Thermal magnetization of the spin-½ transverse-field Ising antiferromagnet on the sodalite net at T = 6

The infinite sodalite net has sites A to F in each cell (x,y,z). The bonds are A–B, A–C, A–D(1,0,0), A–E(0,0,−1), B–C(0,1,0), B–D, B–F(0,0,−1), C–E, C–F(1,0,0), D–E(0,1,0), D–F, E–F and their translates, where a bare letter means cell 0. Each site has Pauli matrices X, Y, Z, and H is the sum of XᵢXⱼ over bonds and −4 Zᵢ over sites. Bound ⟨Z₁⟩, where spin 1 is on A, in any equilibrium state at temperature T = 6 that has all of H's symmetries.

Bounds are rounded outwards (lower ones down, upper ones up), unless marked "about". Gaps come from the printed numbers.

In equilibrium no local operator a can lower the free energy, which gives the energy–entropy balance ⟨a†[H,a]⟩/T ≥ ⟨a†a⟩ ln(⟨a†a⟩/⟨aa†⟩). The right side is convex, and so at least its tangent (1 + t)⟨a†a⟩ − c⟨aa†⟩ whenever c ≥ eᵗ.

Number the nearby sites 2 = B, 3 = C, 4 = D(1,0,0), 5 = E(0,0,−1), 6 = C(0,1,0), 7 = D, 8 = F(0,0,−1). Then [H, X₁] = −8iY₁ and [H, Z₁] = −2iY₁X₂ − 2iY₁X₃ − 2iY₁X₄ − 2iY₁X₅, and so on. Symmetry, with complex conjugation, reduces the averages needed below to m₁ = ⟨Z₁⟩, m₂ = ⟨X₁X₂⟩, m₃ = ⟨Y₁Y₂⟩, m₄ = ⟨Z₁Z₂⟩, m₅ = ⟨X₂X₃⟩, m₆ = ⟨X₂X₅⟩, m₇ = ⟨Z₁X₂X₃⟩ and m₈ = ⟨Z₁X₂X₅⟩. Each inequality is scaled to whole numbers.

For a lower bound:
a = X₁X₂ + Y₁Y₂ − Z₁Z₂ has ⟨a†a⟩ = 3 + 2m₂ + 2m₃ − 2m₄, ⟨aa†⟩ = 3 + 2m₂ + 2m₃ − 2m₄ and ⟨a†[H,a]⟩ = −24m₂ − 16m₅ − 8m₆, and with t = 0, c = 1 gives −3m₂ − 2m₅ − m₆ ≥ 0.
a = Z₂ − iX₁Y₂ + iY₁X₂ − Z₁ has ⟨a†a⟩ = 4 − 4m₂ − 4m₃ − 4m₄, ⟨aa†⟩ = 4 + 4m₂ + 4m₃ − 4m₄ and ⟨a†[H,a]⟩ = 8 − 32m₂ − 8m₃ − 8m₄ + 16m₅ + 8m₆, and with t = 1, c = 11/4 gives 13 + 41m₂ + 53m₃ − 13m₄ + 8m₅ + 4m₆ ≥ 0.
a = X₂ + iY₂ + X₁ + iY₁ has ⟨a†a⟩ = 4 − 4m₁ + 2m₂ + 2m₃, ⟨aa†⟩ = 4 + 4m₁ + 2m₂ + 2m₃ and ⟨a†[H,a]⟩ = −32 + 28m₁ − 32m₂ − 16m₃ + 4m₄ − 8m₇ − 4m₈, and with t = −1, c = 3/8 gives −46 + 74m₁ − 55m₂ − 23m₃ + 8m₄ − 16m₇ − 8m₈ ≥ 0.
a = X₂ + iY₂ + Z₁X₂ + iZ₁Y₂ has ⟨a†a⟩ = 4 − 4m₄, ⟨aa†⟩ = 4 + 8m₁ + 4m₄ and ⟨a†[H,a]⟩ = −32 − 28m₂ − 4m₃ + 32m₄, and with t = −1, c = 3/8 gives −23 + 18m₁ − 28m₂ − 4m₃ + 41m₄ ≥ 0.
Stationarity, ⟨[H, X₁Y₂]⟩ = 0, gives m₁ + 4m₂ − 4m₃ + 2m₇ + m₈ = 0.
Added with weights 28, 7, 7, 1, 52, these make −254 + 588m₁ − 2m₂ − 2m₃ + 6m₄ − 8m₇ − 4m₈ ≥ 0. As no m exceeds 1 in size, m₁ ≥ 58/147, about 0.395.

For an upper bound:
a = X₂ − iY₂ has ⟨a†a⟩ = 2 + 2m₁, ⟨aa†⟩ = 2 − 2m₁ and ⟨a†[H,a]⟩ = 16 + 16m₁ − 8m₂, and with t = 3/2, c = 9/2 gives 10 − 17m₁ − 2m₂ ≥ 0.
As no m exceeds 1 in size, m₁ ≤ 12/17, about 0.706.

Imposing this for every a on k connected sites, at 12 equally spaced t up to ±1.375, with stationarity and positive density matrices on k + 1 sites, is a semidefinite program. Gaps are relative to the last interval's midpoint, 0.555.
k | shapes of k sites | unknown averages | m₁ ≥ | m₁ ≤ | gap | time
1 | 1 | 4 | 0.319 | 0.674 | 64% | 0.07 s
2 | 1 | 20 | 0.489 | 0.601 | 20% | 0.2 s
3 | 2 | 137 | 0.516 | 0.594 | 14% | 3 s

At k = 3, the range is [−0.981, 0.981] without the balance inequalities, [0.516, 0.980] with only the negative t, [0.360, 0.594] with only the positive t, and [0.507, 0.613] with four t up to ±1.125. Leaving out stationarity gives [0.498, 0.596]. At other temperatures, with the t spaced to suit, it is [0.161, 0.168] at T = 24, [0.306, 0.328] at T = 12, [0.698, 0.870] at T = 3 and [0.802, 0.977] at T = 3/2.